Particular solutions in a notched hexagon

The vertices are A(0, 0), B(3, 1), C(8, 0), D(8, 3), E(6, 3) and F(0, 2), anticlockwise. Enclose the lowest eigenvalues of the continuum −∇² with hard walls.

Bounds are rounded outwards (lower ones down, upper ones up), and the relative error ε is rounded up.

In polar coordinates about a corner, with θ = 0 on the next side and continuous across the polygon, write [ν] = J_ν(1.44r) sin νθ. If ν is a multiple of 180°/angle, this vanishes on both adjacent sides. The sum u of the terms below solves −∇²u = 1.44²u exactly, and is fitted to be small on the walls. Every fit starts from an accurate finite-element estimate of the level.

corner | angle | terms | r, θ at (6.5, 1.5) | value there
A | 71.57° | 0.62[2.515] | 6.671, −5.4° | −0.0175
B | 209.74° | 0.1[0.858] + 0.11[1.716] + 0.03[2.575] − 0.22[4.291] | 3.536, 19.4° | −0.0917
C | 78.69° | 3.11[2.287] − 2.19[4.575] | 2.121, 45.0° | 1.4522
D | 90° | −2.62[2] + 0.15[4] | 2.121, 45.0° | −1.2746
E | 170.54° | 1.21[1.055] − 1.11[2.111] − 1.5[3.166] + 0.93[4.222] | 1.581, 99.0° | 1.0387
F | 99.46° | −0.53[1.810] − 0.3[3.619] | 6.519, 85.6° | −0.1109

side | u at its midpoint, corner by corner | proved bound on its size along the side
AB | 0.1424 − 0.4786 + 0.6193 − 0.2755 = 0.0076 | 0.013
BC | 0.0886 − 0.0397 + 0.0271 − 0.0773 = −0.0013 | 0.0067
CD | −0.0282 − 0.0523 + 0.0226 + 0.0516 = −0.0063 | 0.0067
DE | 0.0306 − 0.0651 + 0.0457 − 0.0075 = 0.0037 | 0.012
EF | 0.0254 + 0.0469 − 0.2244 + 0.1483 = −0.0038 | 0.015
FA | −0.0672 − 0.0179 + 0.0919 + 0.0005 = 0.0073 | 0.012

On the disc of radius 1.15 about (6.5, 1.5), the angular mean of u is 0.996 J₀(1.44r), whose square integrates to 0.996²π×1.15²(J₀² + J₁²), with J₀ = 0.423 and J₁ = 0.575 at the rim. So ‖u‖ ≥ 1.44. Then ε = (wall maximum)√area/‖u‖ ≤ 0.015√17/1.44 ≤ 0.043, and Moler–Payne puts a level between 1.44²/(1 ± ε), in [1.98, 2.17]. It is λ₁, since finite elements prove λ₂ ≥ 3.38. Longer sums, with the wavenumber refitted, give:

terms | relative error ε | lower | upper | time
24 | 0.0086 | 2.058 | 2.095 | 0.3 s
32 | 0.00035 | 2.0756 | 2.0771 | 0.3 s
40 | 7.2×10⁻⁵ | 2.07618 | 2.07649 | 0.4 s
48 | 2.4×10⁻⁵ | 2.076284 | 2.076384 | 0.5 s

With one corner left out and all 40 terms placed at the others, ε is 0.032 without E (ν = 1.055), 0.028 without B (ν = 0.858), 0.0024 without C (ν = 2.287), 8.3×10⁻⁵ without F (ν = 1.810), 7.2×10⁻⁵ without D (ν = 2) and 6.6×10⁻⁵ without A (ν = 2.515).

Higher levels are enclosed in the same way, and numbered by finite-element bounds on their neighbours.

level | the one before ≤ | the next ≥ | ε, 48 terms | enclosure
2 | 2.08 | 4.16 | 0.00019 | 3.4241 to 3.4255
3 | 3.43 | 5.02 | 0.00023 | 4.2262 to 4.2283
4 | 4.23 | 6.26 | 0.00062 | 5.0989 to 5.1053